Pairing of 20 active electrons in shells on a sphere's surface: quasi-spin bounds

Above one frozen level, the model keeps five levels (l=1, l=2, l=3, l=4, l=5) at ε = 0, 2, 5, 9, 14 (in model units), with room for 3, 5, 7, 9, 11 time-reversed pairs. Of the 20 electrons, one in l=1 and one in l=2 stay unpaired (seniority 2), and their fixed energy 2 is left out. With p_j pairs in level j, and S₊ = Σ S_j₊ creating a pair in any state,
H = 4 p₂ + 10 p₃ + 18 p₄ + 28 p₅ − G S₊S₋, G = 0.4.
Bound the lowest energy E in this sector.

Bounds are rounded outwards (lower ones down, upper ones up), and the terms that go into them to the safe side. Gaps come from the printed numbers, unless stated otherwise.

Blocking leaves Ω = 2, 4, 7, 9, 11 places for 9 pairs. The levels are quasi-spins 1, 2, 7/2, 9/2, 11/2, with S_j₊S_j₋ = p_j(Ω_j − p_j + 1). The Fermi sea p = (2, 4, 3, 0, 0) gives E ≤ 46 − 0.4·(2·1 + 4·1 + 3·5) = 37.6. The total quasi-spin is ≤ 33/2, so its Casimir gives S₊S₋ ≤ 9·25 = 225 and E ≥ 46 − 0.4·225 = −44. The state φ that attains 225 fills each level to 3/11, and has energy (3/11)·556 − 90 ≤ 61.64.

Pair vibrations (RPA). Close the lowest two levels, with six pairs and energy 16. Let b = S_j₋/√Ω_j above and S_j₊/√Ω_j below. Then b†b is at most the number of excitations and [b, b†] ≤ 1, so Bogoliubov's sum of squares for true bosons, if stable, still bounds H from below. Give the bosons the coupling 0.19, and bound the other 0.21 of G by the Casimir. The modes solve
2/z + 4/(z − 4) + 7/(10 − z) + 9/(18 − z) + 11/(28 − z) = 1/0.19.
At z = 6.912 the left side is at most 0.28936 + 1.37363 + 2.26684 + 0.81169 + 0.52163 < 1/0.19, so this chemical potential is stable, and the roots below that are ≤ 0.422 and 6.161. Their shifts from the closed levels give the zero-point energy, and the three extra pairs count at the chemical potential, so E ≥ 16 + 3·6.912 − (0.422 − 0) − (6.161 − 4) − 0.21·225 ≥ −13.10.

Cauchy–Schwarz. With weights w = 0.11, 0.19, 0.27, 0.23, 0.2 of sum 1, S₊S₋ ≤ Σ S_j₊S_j₋/w_j, so H ≥ Σ f_j(p_j) with convex f_j:
f₁ = −(0.4/0.11) p(3 − p), increments −7.27, 0
f₂ = 4 p − (0.4/0.19) p(5 − p), increments −4.42, −0.21, 4.00, 8.21
f₃ = 10 p − (0.4/0.27) p(8 − p), increments −0.37, 2.59, 5.56, 8.52, 11.48, 14.44, 17.41
f₄ = 18 p − (0.4/0.23) p(10 − p), increments 2.35, 5.83, 9.30, 12.78, …, 30.17
f₅ = 28 p − (0.4/0.2) p(12 − p), increments 6.00, 10.00, 14.00, 18.00, …, 46.00
The 9 smallest increments end at 5.56 (next: 5.83) and give p = (2, 3, 3, 1, 0), so E ≥ −7.273 − 0.632 + 7.777 + 2.347 + 0 ≥ 2.21.

Two-level pieces. Write H as a sum of four pieces, each with one step of the spectrum and a share of G, so that E is at least the sum of their minima. With q pairs above level k, a piece is tridiagonal in q, for two quasi-spins that Perron–Frobenius makes maximal.
k | piece | quasi-spins | q | lowest ≥
1 | 4 q − 0.004 S₊S₋ | 1, 31/2 | 7 to 9 | 27.290
2 | 6 q − 0.132 S₊S₋ | 3, 27/2 | 3 to 9 | 4.000
3 | 8 q − 0.192 S₊S₋ | 13/2, 10 | 0 to 9 | −16.441
4 | 10 q − 0.072 S₊S₋ | 11, 11/2 | 0 to 9 | −9.810
Piece 1 has diagonal (27.292, 31.224, 35.172) and off-diagonal −0.004·(√384, √414). Shifted by −27.290, its pivots are 0.00200, 0.862, 7.9 > 0.
Piece 2 has diagonal (7.308, 10.008, 13.236, 16.992, 21.276, 26.088, 31.428) and off-diagonal −0.132·(24, √1150, √1584, 42, 40, √1026). Shifted by −4.000, its pivots are 3.31, 2.97, 2.50, 1.95, 1.48, 3.26, 22 > 0.
Summing all four, E ≥ 5.03.

Barta. No off-diagonal element of H is positive, so E is at least the least local energy Hψ/ψ of any ψ > 0. With the amplitude Π x_j^p_j on each placement of the 9 pairs, Hψ/ψ = Σ 2ε_j p_j − G[9 + (Σ p_j/x_j)(Σ (Ω_j − p_j) x_j)]. For x = 1, 0.937, 0.461, 0.267, 0.178, the five lowest of the 435 fillings p and the highest are
(2, 0, 7, 0, 0): 70 − 0.4·(9 + 17.1844·8.109) ≥ 10.66
(2, 4, 3, 0, 0): 46 − 0.4·(9 + 12.777·6.205) ≥ 10.68
(0, 0, 0, 9, 0): 162 − 0.4·(9 + 33.708·10.933) ≥ 10.98
(0, 0, 0, 0, 9): 252 − 0.4·(9 + 50.562·11.734) ≥ 11.08
(2, 1, 6, 0, 0): 64 − 0.4·(9 + 16.083·7.633) ≥ 11.29
(0, 4, 0, 0, 5): 156 − 0.4·(9 + 32.359·8.698) ≥ 39.81
So E ≥ 10.66.

The projected BCS state (S₁₊ + 0.71 S₂₊ + 0.37 S₃₊ + 0.18 S₄₊ + 0.1 S₅₊)⁹|blocked⟩/9! has a squared norm of about 0.137, the t⁹ coefficient of (1 + t)² (1 + 0.5041 t)⁴ (1 + 0.1369 t)⁷ (1 + 0.0324 t)⁹ (1 + 0.01 t)¹¹. It has ⟨p⟩ ≈ 1.69, 2.90, 2.79, 1.15, 0.469 and, from unrounded values, Σ 2ε_j⟨p_j⟩ ≤ 73.4208 and ⟨S₊S₋⟩ ≥ 136.3004, so E ≤ 73.4208 − 0.4·136.3004 ≤ 18.901. Barta's least and greatest local energies Hψ/ψ for a converged ψ > 0 (435 components, 30 ms) give 18.808 ≤ E ≤ 18.809, with ⟨p⟩ ≈ 1.68, 2.90, 2.81, 1.13, 0.482. That upper bound is a gain of 18.791 on the sea, of which this projected state misses 0.49%.

The column G = 0.4 gives the gap from each lower bound above to 18.809, as a share of that gain. The other two use their own gains, and retuned, unrounded bounds.
method | G = 0.1 | G = 0.4 | G = 1.6 | time
Casimir | 3373% | 334% | 41% | <1 ms
bosons | 157% | 170% | 27% | 0.1 s
Cauchy–Schwarz | 622% | 88% | 26% | 70 ms
two-level pieces | 576% | 73% | 3.0% | 90 ms
Barta | 291% | 43% | 1.5% | 50 ms